Ground-state phase diagram of the 4-state Potts model on the chain

The infinite chain has a site at every integer x, and R is the distance between two sites. Each site has one of 4 colours s, and H = Σ J δ(sᵢ, sⱼ), counting each pair once, with couplings labelled by symmetry class.

class | R² | example | pairs per site
1 | 1 | 0 to 1 | 1
2 | 4 | 0 to 2 | 1
4 | 16 | −3 to 1 | 1

Bound the ground-state energy per site, E₀, for all real J₁, J₂ and J₄.

With spatial averages P = ⟨δ(sᵢ, sⱼ)⟩, the energy per site is E = J₁P₁ + J₂P₂ + J₄P₄. An inequality that holds in every state of a small cluster can be averaged over all the cluster's symmetry images. That makes it a linear constraint on these moments in any configuration, periodic or not. Below, a, b, c, … are the values on a cluster's sites, in order, and brackets give the classes of their pairs.

On the straight row a at 0, b at 1, c at 2 [ab, bc in class 1; ac in 2], weights 1, −1, 1 give ⟨Σ N²⟩ = 3 − 4P₁ + 2P₂ ≥ 1, or L₁ = 1 − 2P₁ + P₂ ≥ 0. Here N is the total weight of the sites of one colour, and 4 integers with a given sum have the least Σ N² when as equal as possible.
On the straight row a at −2, b at 0, c at 2 [ab, bc in 2; ac in 4], weights 1, −1, 1 give ⟨Σ N²⟩ = 3 − 4P₂ + 2P₄ ≥ 1, or L₂ = 1 − 2P₂ + P₄ ≥ 0.

These, with the obvious P₁ ≥ 0, P₂ ≥ 0, P₄ ≥ 0 and 1 − P₄ ≥ 0, enclose a polytope with 8 vertices. As E is linear, its least value at a vertex bounds E₀ from below.

vertex | k with Lₖ = 0 | P₁ | P₂ | P₄ | E
I | 1, 2 | 1 | 1 | 1 | J₁ + J₂ + J₄
II | 2 | 0 | 1 | 1 | J₂ + J₄
III | – | 0 | 0 | 0 | 0
IV | 1 | 1/2 | 0 | 1 | (J₁ + 2J₄)/2
V | – | 0 | 0 | 1 | J₄
VI | 1 | 1/2 | 0 | 0 | J₁/2
VII | 1, 2 | 3/4 | 1/2 | 0 | (3J₁ + 2J₂)/4
VIII | 2 | 0 | 1/2 | 0 | J₂/2

Periodic structures realize these:
I: colour 1 everywhere.
II: colour 1 where x ≡ 0 mod 2; otherwise colour 2 (2-site cell).
III: colour 1 where x ≡ 0 mod 3; colour 2 for 2; otherwise colour 3 (3-site cell).
IV: colour 1 where x ≡ 0, 1 mod 4; otherwise colour 2 (4-site cell).
V: colour 1 where x ≡ 0 mod 4; colour 2 for 1; colour 3 for 3; otherwise colour 4 (4-site cell).
VI: colour 1 where x ≡ 0, 1 mod 6; colour 2 for 4, 5; otherwise colour 3 (6-site cell).
VII: colour 1 where x ≡ 0, 1, 2, 3 mod 8; otherwise colour 2 (8-site cell).
VIII: colour 1 where x ≡ 0, 2 mod 8; colour 2 for 5, 7; colour 3 for 4, 6; otherwise colour 4 (8-site cell).

As all 8 are realized, the bound is always exact. A realized vertex is a ground state wherever no adjacent vertex (in brackets) is lower, for example:
II: J₁ ≥ 0 (I), J₂ ≤ 0 (V), J₂ + 2J₄ ≤ 0 (VIII).
III: J₄ ≥ 0 (V), J₁ ≥ 0 (VI), J₂ ≥ 0 (VIII).
IV: J₁ + 2J₂ ≥ 0 (I), J₁ ≤ 0 (V), J₄ ≤ 0 (VI).
V: J₂ ≥ 0 (II), J₄ ≤ 0 (III), J₁ ≥ 0 (IV).
VI: J₁ ≤ 0 (III), J₄ ≥ 0 (IV), J₁ + 2J₂ ≥ 0 (VII).
VII: J₁ + 2J₂ + 4J₄ ≥ 0 (I), J₁ + 2J₂ ≤ 0 (VI), J₁ ≤ 0 (VIII).
VIII: J₂ + 2J₄ ≥ 0 (II), J₂ ≤ 0 (III), J₁ ≥ 0 (VII).

The last table starts from the box in which each moment has its own range, and admits the Lₖ by cluster size. It counts the region's vertices and those that a structure realizes. The searches whose results were kept took under 0.01 s, with candidate clusters and inequalities already listed.

inequalities | vertices | realized | relative volume
none | 8 | 4 | 1.92
up to 3 sites | 8 | 8 | 1.00